Glauber dynamics of the Ising antiferromagnet in a field on the centred square lattice

Every site of the centred square lattice (each corner site has 4 axial bonds and 4 diagonal bonds; each centre site has 4 diagonal bonds) has a spin + or −. A configuration's weight has a factor 2/3 per axial bond with equal spins, 3/4 per diagonal bond with equal spins and 3 per +. At rate 1 each site is redrawn given the rest. Bound the generator's least nonzero decay rate Δ, for all large periodic systems whose sides are multiples of 6 cells.

All bounds and ranges are rounded outwards (lower limits down, upper ones up). The percentage width comes from the printed bounds.

Dobrushin's bound. A one-site difference between two coupled copies heals at rate 1. It spreads to a neighbour no faster than its influence, the total variation by which it changes that neighbour's law. So Δ ≥ 1 − Σ influence. Throughout, outside neighbours are treated as independent, even if shared or adjacent, which only adds cases. A site's law, as one neighbour (the partner) changes, with one row for each value of its odds:
other neighbours | odds +:− without the partner | P(+) if the partner is +, − | influence (decimals rounded up)
corner site, axial bond (largest only):
axial +++, diagonal ++−− | 8:9 | 16/43, 4/7 | 60/301
axial +++, diagonal +−−− | 128:81 | 256/499, 64/91 | 0.1903
axial ++−, diagonal ++++ | 81:128 | 27/91, 243/499 | 0.1903
axial ++−, diagonal +++− | 9:8 | 3/7, 27/43 | 60/301
axial +−−, diagonal ++++ | 729:512 | 243/499, 2187/3211 | 0.1942
corner site, diagonal bond (largest only):
axial ++++, diagonal +−− | 64:81 | 16/43, 256/499 | 0.1410
axial ++++, diagonal −−− | 1024:729 | 256/499, 4096/6283 | 0.1389
axial +++−, diagonal +++ | 9:16 | 27/91, 3/7 | 12/91
axial +++−, diagonal ++− | 1:1 | 3/7, 4/7 | 1/7
axial ++−−, diagonal +++ | 81:64 | 243/499, 27/43 | 0.1410
centre site, diagonal bond:
diagonal +++ | 81:64 | 243/499, 27/43 | 0.1410
diagonal ++− | 9:4 | 27/43, 3/4 | 21/172
diagonal +−− | 4:1 | 3/4, 16/19 | 7/76
diagonal −−− | 64:9 | 16/19, 256/283 | 336/5377
With the largest influences rounded up, weighting corner and centre sites 7:4 multiplies each term by the neighbour's weight over the site's, and 1 − max(4·60/301 + (16/7)·0.141, 7·1/7) is about −0.12, so it fails.

Pairs. Minus the generator is a sum H of projectors hₓ = 1 − (conditional average over site x), which commute unless adjacent, so H² ≥ H + Σ{h,h′} over bonds. Also {h,h′} ≥ −c(th + h′/t) for any t > 0, with c the two sites' maximal correlation given the rest. The largest distinct values:
bond | their odds without each other | joint weights | c²
axial | 8:9, 8:9 | [[64,108], [108,81]] | 6480²/(172·189·172·189) = 3600/90601
axial | 8:9, 128:81 | [[1024,972], [1728,729]] | 933120²/(1996·2457·2752·1701) = 518400/13668109
axial | 8:9, 729:512 | [[3888,4096], [6561,3072]] | 0.0387
axial | 729:512, 729:512 | [[531441,559872], [559872,262144]] | 0.0377
diagonal | 64:81, 81:64 | [[3888,4096], [6561,3888]] | 0.01986
diagonal | 1024:729, 81:64 | [[62208,65536], [59049,34992]] | 0.01957
diagonal | 9:16, 81:64 | [[729,768], [1728,1024]] | 580608²/(1497·2752·2457·1792) = 0.01858
diagonal | 1:1, 81:64 | [[243,256], [324,192]] | 36288²/(499·516·567·448) = 0.02013
So c ≤ 60/301 on axial bonds and 0.1419 on diagonal bonds. Then weighting corner and centre sites 7:4 multiplies each term by the neighbour's weight over the site's, and 1 − max(4·60/301 + (16/7)·0.1419, 7·0.1419) is about −0.12, so it fails.

Clusters. A semidefinite program shares the products in H² among the bonds and the connected sets of k sites, so that each set's Σb{h,h′} + Σah is ≥ 0 for every boundary. Then Δ ≥ 1 − Σa, summed over the sets that contain a site.
k | shapes | boundary cases | Δ ≥ (each a constant) | Δ ≥ (each a depends on the neighbours) | unknowns in the latter | seconds
2 | 2 | 290 | fails (≈ −0.092) | 0.0445 | 88 | 0.3
3 | 5 | 5908 | 0.214 | 0.284 | 471 | 35
Without the positive products of non-neighbours, k = 3 gives 0.282.

Upper bound. Δ ≤ ⟨H²⟩/⟨H⟩ for any test function. Take Σεₓuₓ, with u = 1, −1 on +, − and ε having phases in multiples of π/3 whose differences have mean cosine −1 on axial bonds and 0 on diagonal bonds (averaging over the pattern's symmetric images gives every such bond that mean), of size 4:1 on corner and centre sites. With dₓ = hₓuₓ, the ratio is 1 + 2Σ_bonds Re(ε*ε′)⟨dd′⟩/Σ_sites |ε|²⟨d²⟩. Each average lies between its extremes over all boundary conditions of a surrounding patch:
patch | ⟨d²⟩ corner | ⟨d²⟩ centre | ⟨dd′⟩ axial | ⟨dd′⟩ diagonal | Δ ≤
14 sites (0.08 s) | 0.639 to 0.873 | 0.698 to 0.895 | 0.111 to 0.159 | 0.067 to 0.114 | 0.523
20 sites (2 s) | 0.684 to 0.86 | 0.737 to 0.838 | 0.114 to 0.154 | 0.075 to 0.104 | 0.501
Per cell, the last is 1 + (−64·0.114)/(16·0.86 + 0.838). So 0.284 ≤ Δ ≤ 0.501, a width of 43% of the upper bound.